One electron on the bare nuclei of C₂H₇FSi (SMILES FCC[SiH3])

The 11 nuclei of C₂H₇FSi are fixed by this idealized Z-matrix, in bohr and degrees:
F1
C2 F1 2.55
C3 C2 2.85 F1 109
Si4 C3 3.5 C2 115 F1 −70
H5 C2 2.05 F1 107 C3 120
H6 C2 2.05 F1 108 C3 −125
H7 C3 2.05 C2 109 F1 55
H8 C3 2.05 C2 109 F1 170
H9 Si4 2.8 C3 112 C2 65
H10 Si4 2.8 C3 110 C2 −60
H11 Si4 2.8 C3 110 C2 −175
One nonrelativistic electron in ℝ³ has H = −½Δ − Σ Zᵢ/rᵢ in atomic units. We enclose the deepest levels of this ion, C₂H₇FSi⁴¹⁺.

Bounds are rounded outwards (lower ones down, upper ones up). Percentages come from the printed numbers.

Near a nucleus Z, the other 10 attract by Φ + U₁ + U₂ + …, where the multipole Uₗ has the angular mean square (Mₗrˡ)²/(2l+1), so M₁ is the field. Its 1s level should be near e = −Z²/2 − Φ. Distances are shown rounded, but all sums use them unrounded.
F1: Φ = 6/2.55 + 6/4.40 + 14/6.10 + 1/3.71 + 1/3.73 + 1/4.81 + 1/6.14 + 1/5.95 + 1/7.35 + 1/8.59 ≈ 7.339, so e ≈ −47.839. The fields, 0.92 from C2, 0.38 from Si4, 0.31 from C3, 0.073 from H5 and 6 more, combine to M₁ = 1.63; M₂ = 0.421 and M₃ = 0.141.
Si4: Φ = 9/6.10 + 6/5.37 + 6/3.5 + 1/7.17 + 1/5.74 + 1/4.64 + 1/4.54 + 3×1/2.8 ≈ 6.127, so e ≈ −104.127. The fields, 0.49 from C3, 0.24 from F1, 0.21 from C2, 0.13 from H9 and 6 more, combine to M₁ = 0.871; M₂ = 0.163 and M₃ = 0.072.

Cutting space into disjoint balls and their exterior, with Neumann conditions, lowers every level. For a nucleus alone in a ball of radius d, the slopes of hydrogen's regular s and p solutions at Zd give floors, in units of Z²: Si (d = 1) has its first two levels above −0.501×196 and −0.127×196; F (d = 1.2) has its first two levels above −0.501×81 and −0.136×81; C (d = 0.7) has no level under −0.522×36; H (d = 0.6) has no level under −2.557. In Si4's ball the others attract by at most Σ Z/(distance − 1) ≈ 9/5.10 + 6/4.37 + 6/2.5 + 1/6.17 + 1/4.74 + 1/3.64 + 1/3.54 + 3×1/1.8, which rounds up to 8.2. The exterior's potential is harmonic, so it is lowest on some ball's surface. For each ball, here are that attraction, the floors under its first two levels, and the floor under the potential on its surface.
ball | others | first | second | surface
F1 | 11.0 | −51.6 | −22.1 | −18.5
C2 | 13.3 | −32.1 | – | −21.9
C3 | 13.0 | −31.8 | – | −21.6
Si4 | 8.2 | −106.4 | −33.1 | −22.2
H7 (the worst H) | 12.9 | −15.5 | – | −14.6
So at most 2 levels lie under ρ = −33.1, set by Si4's second level, and the ground energy is at least −106.4, against −882 for the united atom. The balls tried give no ρ a full hartree above the 1s levels of C, so those aren't enclosed.

With that count, Temple's lower bound lies about σ²/(−33.1 − e) under the energy of a trial function with variance σ². A plain 1s has σ² ≈ M₁²/Z² + 9M₂²/2Z⁴ + 45M₃²/Z⁶. The factor 1 + Σ Uₗ(1/(lZ²) + r/((l+1)Z)), over l ≤ L, cancels those multipoles and gains about 9M₁²/4Z⁴ + 15M₂²/2Z⁶ + 525M₃²/8Z⁸.
F1: σ² ≈ 1.63²/81 + 0.421²/1458 + 0.141²/11810 ≈ 0.033, and with every remainder bounded it is at most 0.033, costing 0.033/14.7 = 0.0022. Polarizing gains 0.00091 + 2.5×10⁻⁶ + 3.0×10⁻⁸, and leaves σ² ≤ 0.00017, 8.7×10⁻⁶, 6.4×10⁻⁶ for L = 1, 2, 3.
Si4: σ² ≈ 0.871²/196 + 0.163²/8537 + 0.072²/167323 ≈ 0.0039, and with every remainder bounded it is at most 0.0039, costing 0.0039/71.0 = 5.5×10⁻⁵. Polarizing gains 4.4×10⁻⁵ + 2.6×10⁻⁸ + 2.3×10⁻¹⁰, and leaves σ² ≤ 3.5×10⁻⁶, 4.8×10⁻⁸, 1.5×10⁻⁸ for L = 1, 2, 3.

Lehmann's method treats the 2 functions together: if (H−λ)(H−ρ) is negative on the span of m of them, m levels lie between λ and ρ. Terms between sites are bounded by Cauchy–Schwarz. This and Ritz's upper bounds take 0.2 s of interval arithmetic. The table has each level's enclosure without polarization, its widths before rounding as L grows, and the best enclosure.
level | near | L=0 | widths at L=1, 2, 3 | best | width/Φ
1 | Si4 | [−104.127517, −104.127462] | 5×10⁻⁸, 6×10⁻¹⁰, 2×10⁻¹⁰ | [−104.127506500, −104.127506499] | 2×10⁻⁸%
2 | F1 | [−47.8415, −47.8391] | 1×10⁻⁵, 5×10⁻⁷, 4×10⁻⁷ | [−47.8400886, −47.8400882] | 5×10⁻⁶%

To more digits F1's e is in [−47.8391717, −47.8391716], so level 2 lies between 0.000916 and 0.000917 below it. The balls' −106.4 was 2.2% too low.